Moment hierarchy for the spin-1/2 XXZ model in a field on the body-centred cubic lattice, Δ = 2, h = 12

Spins 1/2 with Pauli matrices X, Y, Z sit on the infinite body-centred cubic lattice. Its 3D cell has one site (A), and A(1,0,0) is A shifted by (1,0,0) cells. Each cell's four bonds are equivalent, with J = 1: A–A(1,0,0), A–A(0,1,0), A–A(0,0,1), A–A(1,1,1).
H = Σ J (XᵢXⱼ + YᵢYⱼ + Δ ZᵢZⱼ) − h Σ Zᵢ counts each bond once, with Δ = 2 and h = 12. Bound the ground-state energy per site, e.

Bounds and proved ranges are rounded outwards (lower ends down, upper ends up). Gaps and percentages come from the printed numbers.

Let t be the mean of ⟨XX + YY⟩ over the bonds, z that of ⟨ZZ⟩ over the bonds and m that of ⟨Z⟩ over the sites. Then e = 4t + 8z − 12m. Averaged over spin rotations about z, a bond has ⟨XX⟩ = ⟨YY⟩ = t/2. Squares give a first bound. Products are symmetrized, so that anticommuting strings cancel, and a string outside H is bounded by ±1.
Call A site 0 and A(1,0,0), A(−1,0,0), A(0,1,0), A(0,−1,0), A(0,0,1), A(0,0,−1), A(1,1,1), A(−1,−1,−1) sites 1 to 8, with T₁ = X₀X₁+X₀X₂+X₀X₃+X₀X₄+X₀X₅+X₀X₆+X₀X₇+X₀X₈+Y₀Y₁+Y₀Y₂+Y₀Y₃+Y₀Y₄+Y₀Y₅+Y₀Y₆+Y₀Y₇+Y₀Y₈, T₂ = Z₀Z₁+Z₀Z₂+Z₀Z₃+Z₀Z₄+Z₀Z₅+Z₀Z₆+Z₀Z₇+Z₀Z₈ and T₃ = Z₀. For V = −1.62 − 0.08 T₁ − 0.15 T₂ + T₃,
  0 ≤ V² = 2.6244 + 0.2592 T₁ + 0.486 T₂ − 3.24 T₃ + 0.0064 T₁² + 0.024 T₁T₂ − 0.16 T₁T₃ + 0.0225 T₂² − 0.3 T₂T₃ + T₃².
On average T₁ = 8t, T₂ = 8z, T₃ = m, T₁² ≤ 128 − 16z, T₁T₂ = −8t, T₁T₃ = 0, T₂² ≤ 64, T₂T₃ = 8m and T₃² = 1, so 1.8816 t + 3.7856 z − 5.64 m ≥ −5.8836.
Multiplying by 2.113 gives e ≥ −12.43205 + R, with the remainder R = 0.02418 t + 0.00103 z − 0.08268 m (rounded away from zero). Since t ≥ −2, z ≥ −1 and m ≤ 1, R ≥ −0.13207. So e ≥ −12.5642.

Any state bounds e from above. These repeat a unit along the given cell vectors, perhaps with commuting or disjoint gates on top, so that interval arithmetic can evaluate them on the infinite lattice.
optimized unit | repeated by | e ≤
two unentangled spins | (1,1,0) (1,0,1) (0,1,1) | −8 + 10⁻⁶
two spins with 8 commuting gates exp(−iθSᶻSᶻ), one a bond, in local axes | (1,1,0) (1,0,1) (0,1,1) | −8.2800
one 16-site cluster | (2,2,0) (2,0,2) (0,2,2) | −8.1387
one 16-site cluster joined by four 4-site gates | (2,2,0) (2,0,2) (0,2,2) | −8.2117

The matrix ⟨P†Q⟩ over any list of operators is positive semidefinite in every state. A ground state averaged over symmetries keeps its energy, so entries can be equated under translations and 48 point operations, and many vanish or coincide by spin symmetries and time reversal. Optimizing over the remaining entries, or moments, is a semidefinite program, whose dual certificate is verified in interval arithmetic. The list is centred on A, with 1 included, and reach is the sum of an operator's sites' distances from the centre, in bonds. For example, with A, A(1,0,0), A(−1,0,0), A(0,1,0) as sites 0 to 3, the matrix's real part includes
P \ Q | X₀ | X₁ | X₂ | iZ₀Y₂ | iZ₀Y₃
X₀ | 1 | (1/2)t | (1/2)t | (1/2)t | (1/2)t
X₁ | (1/2)t | 1 | ⟨X₁X₂⟩ | 0 | 0
X₂ | (1/2)t | ⟨X₁X₂⟩ | 1 | −z | 0
iZ₀Y₂ | (1/2)t | 0 | −z | 1 | ⟨Y₂Y₃⟩
iZ₀Y₃ | (1/2)t | 0 | 0 | ⟨Y₂Y₃⟩ | 1

rung | operators added (how many) | moments | e ≥ | relative gap to −8.2800 | uncertified t, z, m | seconds
1 | X, Y, Z to reach 1 (27); H's own bond strings to reach 1 (24) | 15 | −10.3232 | 25% | −0.85, −0.47, 0.27 | <0.1
2 | X, Y, Z to reach 2 (105); H's own bond strings to reach 3 (192) | 185 | −9.9151 | 20% | −0.88, −0.40, 0.27 | 0.7
3 | other Pauli strings on bonds to reach 1 (48) | 200 | −8.7759 | 6.0% | −0.46, −0.63, 0.16 | 0.9
4 | X, Y, Z to reach 3 (273); other Pauli strings on bonds to reach 3 (384) | 454 | −8.4149 | 1.6% | −0.37, −0.69, 0.12 | 8

Starting from rung 3's −8.7759, each group of operators is either dropped or extended by one shell, and the extensions' gains were used to choose rung 4:
operators | e ≥ if dropped | next reach (how many) | moments | e ≥ if extended
X, Y, Z | −9.8861 | 3 (273) | 282 | −8.7528
H's own bond strings | −8.9452 | not run | – | –
other Pauli strings on bonds | −9.9151 | 3 (384) | 362 | −8.4251
Dropping other Pauli strings on bonds costs most, 1.1392 or 230% of that rung's gap. Of the extensions that were run, that of other Pauli strings on bonds gains most, 0.3508 or 71% of that rung's gap.

Rung 4 raises the −12.5642 worked out above to −8.4149, with a separate certificate that isn't printed. So −8.4149 ≤ e ≤ −8.2800, which is 0.2800 to 0.4149 below the unentangled state's −8. Diagonalizing 16 sites with periods (2,2,0) (2,0,2) (0,2,2) gives an uncertified −8.3076. Minimizing and maximizing a mean under rung 3 and e ≤ −8.2800 bounds it too.
symmetry-averaged mean | rung 4, uncertified | best trial state | proved range
t | −0.370 | −0.137 | −0.875 to −0.078
z | −0.687 | −0.966 | −0.989 to 0.028
m | 0.120 | 0.000 | −0.006 to 0.466
XX on A–A(1,1,0) (2 steps) | 0.124 | not run | −0.188 to 0.512
XX on A–A(1,−1,0) (2 steps) | 0.120 | not run | −0.117 to 0.522
XX on A–A(2,1,0) (3 steps) | −0.110 | not run | −0.499 to 0.288
XX on A–A(2,−1,0) (3 steps) | −0.103 | not run | not run
XX on A–A(2,2,0) (4 steps) | 0.101 | not run | not run

At other values of h, rung 3 and a state with commuting gates, its repeating unit and angles chosen afresh for each row, give these bounds, beside the rung's uncertified means:
h | e ≥ | e ≤ | relative gap | t | z | m | XX on A–A(1,1,0)
6 | −8.4064 | −8.2800 | 1.5% | −0.22 | −0.92 | 0.02 | 0.05
8 | −8.4616 | −8.2800 | 2.2% | −0.25 | −0.89 | 0.04 | 0.06
10 | −8.5617 | −8.2800 | 3.4% | −0.32 | −0.82 | 0.07 | 0.10
14 | −9.2758 | −8.5573 | 8.4% | −0.64 | −0.22 | 0.35 | 0.33
16 | −10.1672 | −9.6717 | 5.1% | −0.68 | 0.13 | 0.53 | 0.35
20 | −12.6954 | −12.4397 | 2.1% | −0.47 | 0.46 | 0.72 | 0.24